Is there a gap in a four-state chain with the moves 03 ↔ 12 ↔ 21 and 23 ↔ 32?

Each site of an infinite chain has the states |0⟩, |1⟩, |2⟩, |3⟩, and H = Σhᵢ, where hᵢ acts on 2 consecutive sites as P₁ + P₂ + 2P₃, with orthogonal projectors on
P₁: |03⟩ − 2|12⟩ + 2|21⟩
P₂: |23⟩ − |32⟩
P₃: the span of |22⟩, |31⟩
Bound Δ, the infimum of the positive spectrum over all finite defects and domain walls between zero-energy states.

Lower bounds on the levels εₘ are rounded down.

The moves conserve the counts N(1) − N(2) and N(1) + N(3). Up to period 3, the repeating patterns on which no term acts are 0, 1, 3, 01, 02, 001, 002, 011 and 013.

On 3 sites, h₁+h₂ splits the strings on which it acts into connected classes. Those with the lowest nonzero levels are:
003 012 021 (and 1 more with this spectrum): [[1,−2,2], [−2,4,−4], [2,−4,4]]/9, eigenvalues 0 (×2), 1
023 032 122 203 212 221: [[9,−9,0,0,0,0], [−9,11,−4,0,4,0], [0,−4,44,0,−8,0], [0,0,0,2,−4,4], [0,4,−8,−4,16,−8], [0,0,0,4,−8,44]]/18, characteristic polynomial x(162x⁵ − 1134x⁴ + 2749x³ − 2693x² + 960x − 52), eigenvalues 0, 0.0654, 0.687, 1.07, 2.47, …
031 103 112 121 211: [[19,0,0,−2,2], [0,1,−2,2,0], [0,−2,4,−4,0], [−2,2,−4,8,−4], [2,0,0,−4,4]]/9, characteristic polynomial x²(81x³ − 324x² + 371x − 112), eigenvalues 0 (×2), 0.477, 1.31, 2.21
033 123 132 213: [[2,−4,0,4], [−4,17,−9,−8], [0,−9,9,0], [4,−8,0,8]]/18, characteristic polynomial x²(9x² − 18x + 7), eigenvalues 0 (×2), (3 − √2)/3, (3 + √2)/3
223 232 322: [[5,−1,0], [−1,2,−1], [0,−1,5]]/2, characteristic polynomial (2x − 5)(2x² − 7x + 4), eigenvalues (7 − √17)/4, 5/2, (7 + √17)/4
231 303 312 321: [[45,0,0,−9], [0,2,−4,4], [0,−4,44,−8], [−9,4,−8,17]]/18, characteristic polynomial 9x⁴ − 54x³ + 98x² − 49x + 2, eigenvalues 0.0447, 0.730, 2.48, 2.74
233 323 332: [[1,−1,0], [−1,2,−1], [0,−1,1]]/2, eigenvalues 0, 1/2, 3/2

Lower bounds. Let εₘ be the least nonzero level of m consecutive terms with open ends. Terms more than 1 apart commute, so their products are ≥ 0, and ‖h‖ ≤ 2. Squaring the block and adding its translates, as Knabe did, then gives Δ ≥ (mεₘ − 2)/(m − 1), which no length below makes positive. A semidefinite program also looks for a γ for which H² − γH splits into positive m-term pieces and positive distant products, so Δ ≥ γ.
m | largest matrix | εₘ ≥ | in the class of | unknowns in the program | γ | seconds
2 | 6 | 0.0447 | 231 | 4 | fails (≈ −1.1) | 0.02
3 | 15 | 0.0228 | 2231 | 54 | fails (≈ −0.16) | 0.06
4 | 35 | 0.0228 | 22310 | – | not run | 0.06
5 | 84 | 0.0228 | 223100 | – | not run | 0.2
6 | 210 | 0.0224 | 0223111 | – | not run | 0.7

Upper bounds. H maps a finite defect in such patterns only to other shapes and positions of it, and any positive level among these is at least Δ (z is the Bloch phase per step, tried at ±1). A search of hundreds of defects for low levels gave these examples:
- …333 111… cannot move. On it H = 2.
- …000 3 000…, …000 12 000… and …000 21 000… form a closed class, which stays in place. On it 9H = [[1,−2,2], [−2,4,−4], [2,−4,4]]. Here there are 2 zero modes, and the next level is 1.
- …333 2 333… only hops, in steps of 1. On it 2H = 2 − z − z⁻¹. Its rank is 0 at z = 1 but 1 at z = −1. So a band rises continuously from zero, as about 0.50 times the squared change in wave number.

Hence Δ = 0, and no block of any length could give a positive bound.